Relaxation rate of a facilitated spin chain

In equilibrium the sites of an infinite chain independently hold 0 or 1, with probabilities 1/5 and 4/5. Site i is redrawn at rate 1 if at least one of the sets {i − 1, i + 1}, {i − 1, i + 2}, {i − 1, i + 3} and {i + 2, i + 3} holds only 1's, and is frozen otherwise. Bound the generator's gap Δ.

All bounds are rounded outwards (lower ones down, upper ones up). The percentage width comes from the printed bounds.

Minus the generator is H = Σhᵢ, where hᵢ = g(1 − average over site i), and the rate g depends on the context, which is written with a dot for that site. A site with 111 on its right is always mobile, so that string can spread to free any site, and only constants are invariant.

On 2 free sites (in parentheses) between fixed ones, the nonzero blocks of H are
0(00,01)011 (and 6 more with this spectrum): [[4,−4], [−1,1]]/5, eigenvalues 0, 1
0(00,01,10,11)110 (and 4 more with this spectrum): [[4,0,−4,0], [0,4,0,−4], [−1,0,5,−4], [0,−1,−1,2]]/5, characteristic polynomial x(x − 1)(5x² − 10x + 4), eigenvalues 0, (5 − √5)/5, 1, (5 + √5)/5
0(00,01,10,11)111 (and 2 more with this spectrum): [[8,−4,−4,0], [−1,5,0,−4], [−1,0,5,−4], [0,−1,−1,2]]/5, eigenvalues 0, 1 (×2), 2
1(01,10,11)001: [[4,0,−4], [0,4,−4], [−1,−1,2]]/5, eigenvalues 0, 4/5, 6/5

On 3 free sites, the slowest blocks of H are
0(000,001,010,011,100,101,110,111)110 (and 2 more with this spectrum): [[4,0,−4,0,0,0,0,0], [0,8,0,−4,0,−4,0,0], [−1,0,5,−4,0,0,0,0], [0,−1,−1,6,0,0,0,−4], [0,0,0,0,4,0,−4,0], [0,−1,0,0,0,5,0,−4], [0,0,0,0,−1,0,5,−4], [0,0,0,−1,0,−1,−1,3]]/5, characteristic polynomial x(x − 1)²(5x² − 10x + 4)(25x³ − 100x² + 115x − 32), eigenvalues 0, 0.409, (5 − √5)/5, 1 (×2), (5 + √5)/5, …
1(000,001,010,011,100,101,110,111)011: [[4,−4,0,0,0,0,0,0], [−1,5,0,0,0,−4,0,0], [0,0,8,−4,0,0,−4,0], [0,0,−1,5,0,0,0,−4], [0,0,0,0,8,−4,−4,0], [0,−1,0,0,−1,6,0,−4], [0,0,−1,0,−1,0,6,−4], [0,0,0,−1,0,−1,−1,3]]/5, characteristic polynomial x(x − 1)(625x⁶ − 5000x⁵ + 15975x⁴ − 25940x³ + 22400x² − 9640x + 1584), eigenvalues 0, 0.420, 0.852, 1, 1.14, …

A short certificate, checked exactly, is M = 0.2{h₁,h₂} + 0.2{h₂,h₃} + 0.2{h₃,h₄} + 0.4{h₄,h₅} + 0.25{h₁,h₃} + 0.55{h₂,h₄} + 0.2{h₃,h₅} + 0.65{h₁,h₄} + 0.35{h₂,h₅} + {h₁,h₅} + ΣᵢΣ_P aᵢ(P) Pᵢ ≥ 0, where h = ΣP, with one projector P for each context:
context | a₁, a₂, a₃, a₄, a₅ | 1 − Σa
0·011 | 0.2, 0.25, 0.09, 0.21, 0.08 | 0.17
0·111 | 0.45, 0.5, 0.27, 0, −0.39 | 0.17
1·001 | 0.1, 0.33, 0.09, 0.18, 0.13 | 0.17
1·010 | 0.05, 0.15, 0.15, 0.3, 0.18 | 0.17
1·011 | 0.2, 0.13, 0.1, 0.25, 0.15 | 0.17
1·100 | 0.01, 0.25, 0.15, 0.3, 0.12 | 0.17
1·101 | 0.1, 0.15, 0.1, 0.35, 0.13 | 0.17
1·110 | 0.02, 0.1, 0.11, 0.4, 0.2 | 0.17
1·111 | 0.05, −0.05, 0.05, 0.45, 0.33 | 0.17
The anticommutators have total weight 1 at each distance up to 4, as in H², and farther terms commute and have products ≥ 0. So the translates of M add up to at most H² − 0.17H, and Δ ≥ 0.17.

Upper bounds. A test function Σₓe^(ikx)uₓ gives Δ ≤ f/S, its Dirichlet form over its variance, per site. Below, [w] is 1 where the string w occurs and 0 elsewhere. For u = [000000] at k = 0, f sums probability × rate × |change|² over one direction of each move that contributes: 00000(1→0)011 64/1953125 × 1/5 × 4; 00000(1→0)111 256/1953125 × 1/5 × 1; 10000(1→0)011 256/1953125 × 1/5 × 1. S is the Fourier sum of the covariances at all distances, and both come from unrounded values. The best few distinct bounds from each length of string, with k the best multiple of π/2 or π/3 for each u:
u | mean | covariance at distance 0, 1, … | k | S | f | Δ ≤
[0] | 1/5 | 4/25 | 0 | 4/25 | 2304/15625 | 576/625
[01] | 4/25 | 84/625, −16/625 | π | 116/625 | 2688/15625 | 672/725
[11] | 16/25 | 144/625, 64/625 | 0 | 272/625 | 1408/3125 | 88/85
[101] | 16/125 | 0.112, −256/15625, 64/15625 | π | 2384/15625 | 11712/78125 | 732/745
[111] | 64/125 | 0.250, 0.147, 0.0655 | 0 | 2112/3125 | 59456/78125 | 929/825
[0000] | 1/625 | 0.00160, 0.000317, 24/390625, 4/390625 | 0 | 928/390625 | 768/390625 | 24/29
[00000] | 1/3125 | 0.000320, 0.0000639, 0.0000127, 2.46×10⁻⁶, … | 0 | 0.0004788 | 0.0003932 | 0.822
[000000] | 1/15625 | 0.0000640, 0.0000128, 2.56×10⁻⁶, 5.08×10⁻⁷, … | 0 | 23424/244140625 | 768/9765625 | 50/61
Optimizing u on 2, 3, 7, 9 sites (2, 4, 64, 256 parameters, 0.4 s) gives Δ ≤ 0.890, 0.868, 0.413, 0.375 at k = 0.

Lower bounds. Let εₘ be the least nonzero level of m consecutive terms with the worst fixed boundary. Terms more than 3 apart commute, so their products are ≥ 0, and ‖h‖ ≤ 1. Squaring the block and adding its translates, as Knabe did, then gives Δ ≥ (mεₘ − 3²)/(m − 3), which no length below makes positive. More flexibly, a semidefinite program makes Σᵢⱼhᵢhⱼ/(m − |i − j|) − γΣhᵢ/m + Y⊗1 − 1⊗Y ≥ 0 on the block, where Y acts on the excited states of m − 1 terms, within each class of strings that they connect. Over all translates Y cancels and only distant products are missing, so H² ≥ γH and Δ ≥ γ.
m | largest matrix | εₘ ≥ | that boundary | unknowns in Y | γ | seconds
4 | 16 | 0.3110 | 1…011 | 301 | 0.0795 | 0.2
5 | 32 | 0.2930 | 0…011 | 1460 | 0.307 | 2
6 | 64 | 0.3124 | 0…011 | 6080 | 0.316 | 42
7 | 128 | 0.3197 | 0…011 | – | not run | 0.1
8 | 256 | 0.3199 | 0…011 | – | not run | 0.4

What mattered at m = 5. Each version of that inequality is limited by a worst block state (uncertified), whose products at distance 0, 1, … add up to about the best γ, in units of its energy. With Y = 0 it has 37, 9, 18, 29, 7% of its energy on successive terms, whereas Y forces equal shares.
version | % of its energy in the leading contexts | products by distance | γ
Y = 0 | 0·111: 34, 1·101: 25, 0·011: 13, 1·110: 10, the rest: 18 | 1.000, −0.133, −0.339, −0.869, 0.001 | none
no products beyond distance 3 | 0·011: 26, 1·001: 20, 1·010: 14, 1·110: 11, the rest: 29 | 1.000, −0.276, −0.075, −0.425 | 0.225
full | 1·111: 29, 0·011: 27, 0·111: 23, 1·110: 8, the rest: 13 | 1.000, 0.051, −0.408, −0.348, 0.012 | 0.307

So 0.316 ≤ Δ ≤ 0.375, a width of 16% of the upper bound.